An organic radical with 9 nuclei, in a field

An electron spin 1/2 has H = 40 Sᶻ + Σ A S·I (model values, MHz) with 1 × ¹³C (I = 1/2, A = 30), 4 × ¹⁹F (I = 1/2, A = 12) and 4 × ¹⁹F (I = 1/2, A = 3). Bound the lowest energy E at M = Sᶻ + Σ Iᶻ = −2, 0 and 3.

Bounds are rounded outwards (lower ones down, upper ones up), and the pieces' minima and the coefficients in Hψ/ψ are rounded down. Gains and percentages come from the printed bounds.

A star of bonds has no sign problem, so by Perron–Frobenius each group's total spin K is maximal in the lowest state, K = (1/2, 2, 2). Give each a piece A S·K + βSᶻ − μm, with m = Sᶻ + Kᶻ. These sum to H − μM if Σβ = 40 + 2μ, and then E ≥ μM + the sum of their minima. Their lower Breit–Rabi levels are −A/4 − μm − ½√(A²(K+½)² + 2Aβm + β²), or AK/2 ± β/2 − μm in the stretched states m = ±(K+½). With μ = 0, β = (31, 7, 2) gives E ≥ −29.070 − 20.328 − 5.173 = −54.571 at every M.

Barta's bound is E ≥ min Hψ/ψ for any ψ > 0, with the off-diagonal elements made negative. View a group as 2K qubits with n up, and take ψ = Π zⁿ. To the diagonal energy, flip-flops add −Σ|A|z(2K − n)/2 with the electron up, and −Σ|A|n/(2z) with it down.

M = −2. The basis state Sᶻ = −1/2, Kᶻ = (1/2, 0, −2) gives E ≤ −(40 + 30×1/2 − 3×2)/2 = −24.5. With μ = −3.8 the minima are:
  A = 30, β = 8.4, at m = 0: −7.5 − ½√(30² + 8.4²) ≥ −23.077
  A = 12, β = 18, at m = −1/2: −3 − 1.9 − ½√(30² − 216 + 18²) ≥ −20.775
  A = 3, β = 6, at m = −3/2: −0.75 − 5.7 − ½√(7.5² − 54 + 6²) ≥ −9.543
So E ≥ −23.077 − 20.775 − 9.543 + 7.6 = −45.795. With z = (1.5, 1, 0.15), Hψ/ψ is at least:
  electron up, Σn = 2: −49.9 + 37.5n₁ + 12n₂ + 1.725n₃, least at (0, 0, 2): −46.45
  electron down, Σn = 3: 2.5 − 25n₁ − 12n₂ − 11.5n₃, least at (1, 2, 0): −46.5
So E ≥ −46.5 by Barta. Diagonalizing 12 states certifies [−35.4719, −35.4718], with ⟨Kᶻ⟩ ≈ (0.26, −0.04, −1.93).

M = 0. The basis state Sᶻ = −1/2, Kᶻ = (1/2, 2, −2) gives E ≤ −(40 + 30×1/2 + 12×2 − 3×2)/2 = −36.5. With μ = −1.5 the minima are:
  A = 30, β = 19.9, at m = 0: −7.5 − ½√(30² + 19.9²) ≥ −25.501
  A = 12, β = 8.6, at m = 3/2: −3 + 2.25 − ½√(30² + 309.6 + 8.6²) ≥ −18.664
  A = 3, β = 8.5, at m = −3/2: −0.75 − 2.25 − ½√(7.5² − 76.5 + 8.5²) ≥ −6.606
So E ≥ −25.501 − 18.664 − 6.606 = −50.771. With z = (1.6, 1.6, 1), Hψ/ψ is at least:
  electron up, Σn = 4: −70.9 + 39n₁ + 15.6n₂ + 3n₃, least at (0, 0, 4): −58.9
  electron down, Σn = 5: 2.5 − 24.375n₁ − 9.75n₂ − 3n₃, least at (1, 4, 0): −60.875
So E ≥ −60.875 by Barta. Diagonalizing 18 states certifies [−42.2106, −42.2105], with ⟨Kᶻ⟩ ≈ (0.44, 1.89, −1.92).

M = 3. The basis state Sᶻ = −1/2, Kᶻ = (1/2, 2, 1) gives E ≤ −(40 + 30×1/2 + 12×2 + 3×1)/2 = −41. With μ = −0.7 the minima are:
  A = 30, β = 29, at m = 0: −7.5 − ½√(30² + 29²) ≥ −28.363
  A = 12, β = 5, at m = 3/2: −3 + 1.05 − ½√(30² + 180 + 5²) ≥ −18.571
  A = 3, β = 4.6, at m = 1/2: −0.75 + 0.35 − ½√(7.5² + 13.8 + 4.6²) ≥ −5.176
So E ≥ −28.363 − 18.571 − 5.176 − 2.1 = −54.21. With z = (2.67, 5.44, 24.8), Hψ/ψ is at least:
  electron up, Σn = 7: −321.91 + 55.05n₁ + 38.64n₂ + 38.7n₃, least at (0, 4, 3): −51.25
  electron down, Σn = 8: 2.5 − 20.618n₁ − 7.103n₂ − 1.561n₃, least at (1, 4, 3): −51.213
So E ≥ −51.25 by Barta. Diagonalizing 8 states certifies [−46.1721, −46.1720], with ⟨Kᶻ⟩ ≈ (0.45, 1.94, 1.04).

Each bound's distance from the upper end of E's enclosure, relative to that end's gain below the basis state. The last two bounds optimize a log ψ that is quadratic in the n's:
M | gain | pieces | Barta | quadratic, lower | quadratic, upper
−2 | 10.9718 | 94% | 101% | −35.69 (2.0%) | −35.4676 (0.038%)
0 | 5.7105 | 150% | 327% | −42.32 (1.9%) | −42.2083 (0.039%)
3 | 5.172 | 155% | 98.2% | −46.1721 (<0.01%) | −46.1720 (<0.01%)